Free energy of the spin-½ Heisenberg ferromagnet on the square lattice at T = 3

The infinite square lattice has a site at each integer (x,y). Bonds join sites that differ by (1,0) or (0,1). Each site has Pauli matrices σ = (X, Y, Z), and H is the sum of −σᵢ·σⱼ over bonds. Bound f = −T ln tr e^(−H/T) per site.

Bounds are rounded outwards (lower ones down, upper ones up). Gaps and their scale Δ come from the printed numbers, and Δ is rounded up.

Cover the lattice with copies of a tile of N sites. The product of their Gibbs states gives Nf ≤ −T ln tr e^(−H_tile/T) + ⟨cut bonds⟩ (Gibbs–Bogoliubov). For a lower bound, put bonds related by H's symmetries in one class, and divide each coupling in the tile by the share of its class that the tiles keep. H is then the mean of that tiling's symmetric images, and as f is concave in H, Nf is at least the scaled tile's free energy.

The tile 1 = (0,0), 2 = (0,1), repeated by (1,0) and (0,2), has these levels.
total spin 0: 3
total spin 1: −1
The trace is 3e^(1/3) + e^(−1) ≈ 4.5547, and the cut bonds average zero, so f ≤ −2.2742. Scaling 1–2 by 4 makes the trace 3e^(4/3) + e^(−4) ≈ 11.3993, so f ≥ −3.6504.

The tile 1 = (0,−1), 2 = (0,0), 3 = (0,1), repeated by (1,0) and (0,3), has these levels.
total spin 1/2: 0, 4
total spin 3/2: −2
The trace is 4e^(2/3) + 2 + 2e^(−4/3) ≈ 10.31813, so f ≤ −2.3339. Scaling 1–2, 2–3 by 3 makes the trace 4e^(2) + 2 + 2e^(−4) ≈ 31.593, so f ≥ −3.4530.

The tile 1 = (0,−1), 2 = (1,−1), 3 = (0,0), 4 = (1,0), repeated by (2,0) and (0,2), has these levels.
total spin 0: 0, 8
total spin 1: 0 (×2), 4
total spin 2: −4
The trace is 5e^(4/3) + 7 + 3e^(−4/3) + e^(−8/3) ≈ 26.83, so f ≤ −2.4671. Scaling 1–2, 1–3, 2–4, 3–4 by 2 makes the trace 5e^(8/3) + 7 + 3e^(−8/3) + e^(−16/3) ≈ 79.173, so f ≥ −3.2788.

The tile 1 = (−1,−1), 2 = (0,−1), 3 = (−1,0), 4 = (0,0), 5 = (−1,1), 6 = (0,1), repeated by (2,0) and (0,3), has these levels.
total spin 0: the characteristic polynomial has the factor E³ − 15E² + 27E + 51, and the levels are −1.128, 1, 3.611, 5, 12.518
total spin 1: the characteristic polynomial has the factor E⁴ − 10E³ − 8E² + 138E + 7, and the levels are −3.486, 2 − √17, −1, −0.051, 3, 4.296, 5, 2 + √17, 9.241
total spin 2: −5, −3, −1 (×2), 3
total spin 3: −7
With them unrounded, the trace is 7e^(7/3) + 5e^(5/3) + 3e^(1.16) + 5e^(1) + 3e^(0.71) + … ≈ 156.55, so f ≤ −2.5266. Scaling 1–2, 1–3, 2–4, 3–4, 3–5, 4–6, 5–6 by 12/7 makes the trace 7e^(4) + 5e^(20/7) + 3e^(1.99) + 5e^(12/7) + 3e^(1.21) + … ≈ 559.83, so f ≥ −3.1639.

These are the bounds from the most compact tiles found, with times that leave out that search.
N | bonds kept | f ≥ | f ≤ | time
2 | 1 of 4 | −3.6504 | −2.2742 | 0.01 s
3 | 2 of 6 | −3.4530 | −2.3339 | <0.01 s
4 | 4 of 8 | −3.2788 | −2.4671 | 0.01 s
6 | 7 of 12 | −3.1639 | −2.5266 | 0.02 s
8 | 10 of 16 | −3.1157 | −2.5566 | 0.04 s
9 | 12 of 18 | −3.0721 | −2.5864 | 0.06 s
11 | 15 of 22 | −3.0538 | −2.5961 | 0.6 s
12 | 17 of 24 | −3.0326 | −2.6164 | 3 s

Now order the sites by y, then x. Give each a shield, a few earlier sites, and let h be its bonds to earlier sites. By strong subadditivity, f is at least the mean over sites of ⟨h⟩ − T[S(site and shield) − S(shield)]. Each term alone is at least −T ln λmax(R), where R is e^(−h/T) traced over the site.
(0,0) has the earlier neighbours (−1,0), (0,−1), and R has eigenvalues 2.000, 2.773 (×3). Its shield then grows by (1,−1), (2,−1), (3,−1), (−2,0).
So −3 ln(2.773) gives f ≥ −3.06. The Markov entropy decomposition instead minimizes that mean over density matrices that agree wherever their images under H's symmetries overlap, with shields grown to k sites. Its gap to the best tiling's f ≤ −2.6164 is given relative to Δ = 0.784, the most that the best lower bound lets f lie below −T ln 2.
k | unknown averages | f ≥ | gap/Δ | time
2 | 2 | −3.0595 | 57% | 0.07 s
3 | 7 | −2.9126 | 38% | 0.08 s
4 | 25 | −2.8824 | 34% | 0.2 s
5 | 94 | −2.8798 | 34% | 0.7 s
6 | 297 | −2.8630 | 31% | 6 s

These are some uncertified averages in the density matrices that attain those bounds, with a dash where none of them holds the sites.
average | k = 2 | k = 3 | k = 6
⟨XX⟩ on (0,0), (1,0) | 0.270 | 0.250 | 0.228
⟨ZZ⟩ on (0,0), (1,−1) | 0.333 | 0.213 | 0.135
⟨ZZ⟩ on (−1,0), (1,−1) | – | 0.297 | 0.072

For comparison, the high-temperature series −T ln 2 − 3T⁻¹ + 2T⁻² + (7/2)T⁻³ is no bound. It is set beside the bounds on f here.
T | k = 5 ≥ | tiles ≤ | series
12 | −8.555 | −8.484 | −8.552
6 | −4.607 | −4.469 | −4.587
3 | −2.880 | −2.616 | −2.728
3/2 | −2.294 | −1.859 | −1.114
3/4 | −2.124 | −1.594 | 7.332